A lower bound from overlapping impurity models for a 14-site piece of the square lattice in the Hubbard model

The sites, with one orbital each, lie on a square grid:

 1   2   3
 4   5   6
     7   8   9      10
        11  12  13  14

The 17 nearest-neighbour bonds are 1–2–3, 4–5–6, 7–8–9, 11–12–13–14, 1–4, 2–5, 3–6, 5–7, 6–8, 8–11, 9–12 and 10–14. The Hamiltonian is H = −Σ tᵢⱼhᵢⱼ + U Σ nᵢ↑nᵢ↓, where hᵢⱼ = Σσ (c†ᵢσ cⱼσ + h.c.) hops along a bond. The hopping tᵢⱼ is 2 on 13–14, and 1 on the other bonds, with U = 6.

We bound E₀, the lowest energy of this finite lattice model with seven electrons, by writing H as small impurity models plus free electrons.

Bounds are rounded outwards (lower ones down, upper ones up). Gaps and their percentages come from the printed numbers.

The one-electron levels are ±2.809, ±2.503, ±1.948, ±1.098, ±0.894, ±0.210 and 0 (twice), so seven free electrons leave an open shell, with one in the orbital at −1.098. The best determinant found gives −10.786 and a Lanczos vector of spin 1/2 over 364,364 determinants gives E₀ ≤ −12.480. The difference, 1.694, serves as the correlation energy.

Let P be the spin-summed density matrix of free electrons at a temperature τ. For τ = 2, the best of seven tried for single sites, the chemical potential is −2.53 and the occupations, each rounded from its full value, are 1.07, 0.99, 0.85, 0.66, 0.61, 0.48, 0.44 (×2), 0.40, 0.31, 0.28, 0.19, 0.15 and 0.13. In P, site i is tied to just one other orbital, its bath fᵢ ∝ Σ Pᵢⱼcⱼ over j ≠ i. Since 6n↑n↓ = 3(n − 1)² + 3(n − 1), we take from H, for each site, the two-orbital piece 3(nᵢ − 1)² − vΣσ(c†ᵢσfᵢσ + h.c.) + a(nᵢ − 1) + b(Σσ f†ᵢσfᵢσ − 1), with fᵢ normalized. What remains has no interaction, and the lowest energies of all the parts add up to a lower bound, although the fᵢ overlap. A piece's lowest energy is taken over all electron numbers. Below, fᵢ is row i of 100P, rounded and without its smallest entries, for the first of the equivalent sites; v, a and b are tuned; and the slack is the piece's mean in the symmetry-averaged trial state less its bound.

sites | fᵢ ∝ | v | a | b | energy ≥ | slack
1 | 17c₂ + 17c₄ + 4c₅ + 2c₃ | 0.6 | 3.48 | 0.29 | −0.9949 | 0.096
2 | 17c₁ + 17c₃ + 17c₅ + 4c₄ + 4c₆ + 2c₇ | 0.75 | 3.41 | 0.39 | −1.1514 | 0.066
3 | 17c₂ + 17c₆ + 4c₅ + 2c₁ + 2c₈ | 0.44 | 3.35 | 0.2 | −0.7272 | 0.101
4 | 17c₁ + 17c₅ + 4c₂ + 2c₆ + 2c₇ | 0.54 | 3.42 | 0.26 | −0.8861 | 0.100
5 | 17c₂ + 17c₄ + 17c₆ + 17c₇ + 4c₁ + 4c₃ + 4c₈ | 0.92 | 3.39 | 0.5 | −1.3739 | 0.062
6 | 17c₃ + 17c₅ + 17c₈ + 4c₂ + 4c₇ + 2c₄ + 2c₉ + 2c₁₁ | 0.65 | 3.35 | 0.33 | −0.9909 | 0.114
7 | 17c₅ + 17c₈ + 4c₆ + 2c₂ + 2c₄ + 2c₉ + 2c₁₁ | 0.48 | 3.48 | 0.22 | −0.8483 | 0.051
8 | 17c₆ + 17c₇ + 17c₉ + 17c₁₁ + 4c₅ + 4c₁₂ + 2c₃ | 0.99 | 3.31 | 0.56 | −1.4357 | 0.090
9, 11 | 17c₈ + 17c₁₂ + 4c₁₁ + 2c₆ + 2c₇ + 2c₁₃ | 0.65 | 3.64 | 0.31 | −1.1472 | 0.060
10 | 17c₁₄ + 4c₁₃ | 0.5 | 3.69 | 0.21 | −1.0101 | 0.062
12 | 17c₉ + 17c₁₁ + 17c₁₃ + 4c₈ + 4c₁₄ | 0.89 | 3.5 | 0.48 | −1.3801 | 0.056
13 | 34c₁₄ + 17c₁₂ + 4c₁₀ + 2c₉ + 2c₁₁ | 1.13 | 3.21 | 0.67 | −1.5985 | 0.101
14 | 34c₁₃ + 17c₁₀ + 4c₁₂ | 1.13 | 3.15 | 0.68 | −1.5757 | 0.115

The 14 pieces add up to at least −16.2672. H's one-body matrix less theirs has eigenvalues e = −4.808, −4.318, −3.996, −3.874, −3.871, −3.861, −3.859, −3.849, −3.778, −3.714, −3.660, −3.468, −3.392 and −2.981, and the remainder is Σ e(n − 1) over those orbitals, plus (U/2)(7 − 14) = −21. With 7 electrons Σ e(n − 1) is at least 23.311, so E₀ ≥ −21 + 23.311 − 16.2672 = −13.9562. The 14 pieces' slacks add up to 1.134, which is 77% of the 1.4762 between this and the upper bound.

With P unrounded, τ sets how far the baths reach. A piece can also be a bond with its baths (orthogonalized to it and each other), any one-body terms and tuned shares of U. Each bound is found and verified in about 0.3 s for sites and 1.9 s for bonds, and gaps are shares of the correlation energy.

τ | neighbours' share of Σ Pᵢⱼ², i ≠ j | E₀ ≥ from 14 sites | gap | E₀ ≥ from 17 bonds | gap
0.1 | 71% | −14.166 | 100% | −13.571 | 64%
0.2 | 72% | −14.128 | 97% | −13.564 | 64%
0.3 | 74% | −14.087 | 95% | −13.533 | 62%
0.5 | 79% | −14.038 | 92% | −13.456 | 58%
0.7 | 84% | −14.012 | 90% | −13.404 | 55%
1 | 89% | −13.977 | 88% | −13.391 | 54%
2 | 96% | −13.904 | 84% | −13.416 | 55%

Without baths, the bounds and gaps are −15.619 (185%) for sites, −15.000 (149%) for bonds, −14.192 (101%) for triples and −13.664 (70%) for connected sets of four. At best, −13.391 ≤ E₀ ≤ −12.480. At other U, the best of those temperatures give:

U | best determinant | E₀ ≤ | τ | E₀ ≥ from sites | gap | τ | E₀ ≥ from bonds | gap
0.5 | −15.1303 | −15.1532 | 0.1 | −15.3508 | 863% | 0.1 | −15.2368 | 365%
1 | −14.651 | −14.740 | 0.1 | −15.109 | 415% | 0.1 | −14.931 | 215%
2 | −13.724 | −14.050 | 0.1 | −14.729 | 208% | 0.5 | −14.443 | 121%
4 | −12.000 | −13.087 | 2 | −14.214 | 104% | 0.7 | −13.778 | 64%
8 | −10.095 | −12.081 | 2 | −13.709 | 82% | 1 | −13.145 | 54%